Bose–Hubbard model on the zincblende lattice at filling 3/4

Each site of the infinite zincblende lattice (the diamond net, with A and B sites alternating) holds any number of bosons, n = b†b. An A site (1/2 of all) has 4 neighbours, and a B site has 4 neighbours.
H = −Σ_⟨ij⟩ K_ij + Σ u_i, with K_ij = b_i†b_j + h.c. and u = 8n(n − 1), to which B sites add 6n.
Bound e, the lowest energy per site at mean density ⟨n⟩ = 3/4.

Bounds and percentage ranges are rounded outwards (lower ends down, upper ends up). Gaps and other percentages come from the printed numbers.

Anderson's bound writes H as a sum of overlapping cluster Hamiltonians h, each at least its lowest level. A chemical potential handles the density: replacing u by v = u − 4.4n shifts e by −3.3. Each h conserves N = Σ n, so small N can be diagonalized (levels at or near the minimum are rounded down, to certified floors). For the tail of large N, h is bounded by a sum of one-site floors, since ±K_ij ≤ n_i + n_j.
A bond, from A to B, has h = −K₁₂ + ¼v₁ + ¼v₂. On |0, 2⟩, |1, 1⟩, |2, 0⟩ it is [4.8, −√2, 0; −√2, −0.7, −√2; 0, −√2, 1.8]. For N = 0…2 the lowest levels are 0, −1.6001, −1.6007. For whole n the floor is 2n² − 4.1n ≥ 2n − 4.2 on A and 2n² − 2.6n ≥ 2n − 2.6 on B, so h ≥ 2N − 6.8, which is at least −0.8 from N = 3 on. So e ≥ 3.3 + 2 × (−1.6007) ≥ 0.098.

For the star of bonds around an A site, let h be u − 5.58n at the centre, plus the mean of u − 5.58n − 4K over its 4 neighbours. For N = 0…6 the lowest levels are 0, −6.213, −7.136, −7.5825, −7.5831, −7.037, −4.664. For whole n the floor is 8n² − 17.58n ≥ 3.2n − 12.78 on the centre and 2n² − 2.895n ≥ 3.2n − 4.19 on each of 4 tips, so h ≥ 3.2N − 29.54, which is at least −7.14 from N = 7 on. The stars add up to H with u replaced by u − 5.58n, so e ≥ 4.185 + 1/2 × (−7.5831) ≥ 0.393.

Trial states bound e from above. The best Gutzwiller product of one-site states that was found has probabilities P(0), P(1), … ≈ 0.099, 0.829, 0.071, 0.001, <0.001, … with |⟨b⟩| = 0.64 on A, and 0.491, 0.492, 0.017, <0.001, … with |⟨b⟩| = 0.62 on B. From its unrounded amplitudes, on-site energy 2.305 and hopping −1.602 give e ≤ 0.703. Products of clusters of 2 sites, holding 1/4 of the bonds, give 0.675. Those of 4 sites, holding 3/8 of the bonds, give 0.660.

In the table, a cluster's bonds first have equal weights within a class, each with its share of its ends. Then each u, n and bond gets its own weight. The chemical potential is optimized for every entry. Sectors up to the listed N are certified one by one, on symmetric states, which hold the lowest level by Perron–Frobenius. A double star is a bond and every bond that touches it. Gaps from the reweighted bounds to 0.660 are relative to T = 1.63, the size of the hopping energy in the cluster product.
clusters | sites | N ≤ | states in the largest sector | e ≥ (equal) | e ≥ (reweighted) | gap | seconds
bonds | 2 | 24 | 25 | 0.099 | 0.099 | 34% | 0.09
stars | 5, 5 | 8 | 53 | 0.369 | 0.393 | 16% | 0.2
hexagons | 6 | 10 | 546 | 0.361 | 0.361 | 18% | 0.2
double stars | 8 | 15 | 12298 | 0.408 | 0.439 | 14% | 4

Once averaged over the lattice's symmetries, a state has the same ⟨n⟩, ⟨u⟩ and ⟨K⟩ throughout each class, and reweighting exploits that. The optimum of the equally weighted double stars has these uncertified averages:
part | averages | its best share of the class's u or K
α: 1 B site of degree 4 | ⟨n⟩ = 0.54, ⟨u⟩ = 3.51 | 0.56
β: 1 A site of degree 4 | ⟨n⟩ = 0.96, ⟨u⟩ = 1.14 | 0.82
γ: 3 B sites of degree 1 | ⟨n⟩ = 0.53, ⟨u⟩ = 3.39 | 0.44
δ: 3 A sites of degree 1 | ⟨n⟩ = 0.97, ⟨u⟩ = 0.98 | 0.18
1 bond α–β | ⟨K⟩ = 0.81 | 0.29
3 bonds β–γ | ⟨K⟩ = 0.95 | 0.49
3 bonds α–δ | ⟨K⟩ = 0.94 | 0.22
After reweighting, ⟨u⟩ = 3.46 on B sites, ⟨u⟩ = 1.09 on A sites and ⟨K⟩ = 0.92 on bonds. Leaving the weights of n, of u or of the bonds unoptimized gives 0.426, 0.420 or 0.411. With all weights free, also making equivalent sites agree on every P(n) up to n = 4 adds nothing visible. At the reweighted optimum (0.439) the 8-site cluster has N = 6. Thus 0.439 ≤ e ≤ 0.660, and the Gutzwiller bound is too high by 2.6% to 17% of T.

With the hopping scaled by s, using reweighted stars:
s | e ≥ | Gutzwiller e ≤ | its largest |⟨b⟩|
1/4 | 1.419 | 1.454 | 0.51
1/2 | 1.190 | 1.310 | 0.54
3/4 | 0.838 | 1.058 | 0.58
5/4 | −0.119 | 0.264 | 0.72
3/2 | −0.677 | −0.238 | 0.77
2 | −1.886 | −1.371 | 0.83
As e is concave in s, the true hopping energy at s = 1 is at least (−1.886 − 0.66)/1 = −2.546 and at most (0.66 − 1.19)/0.5 = −1.06.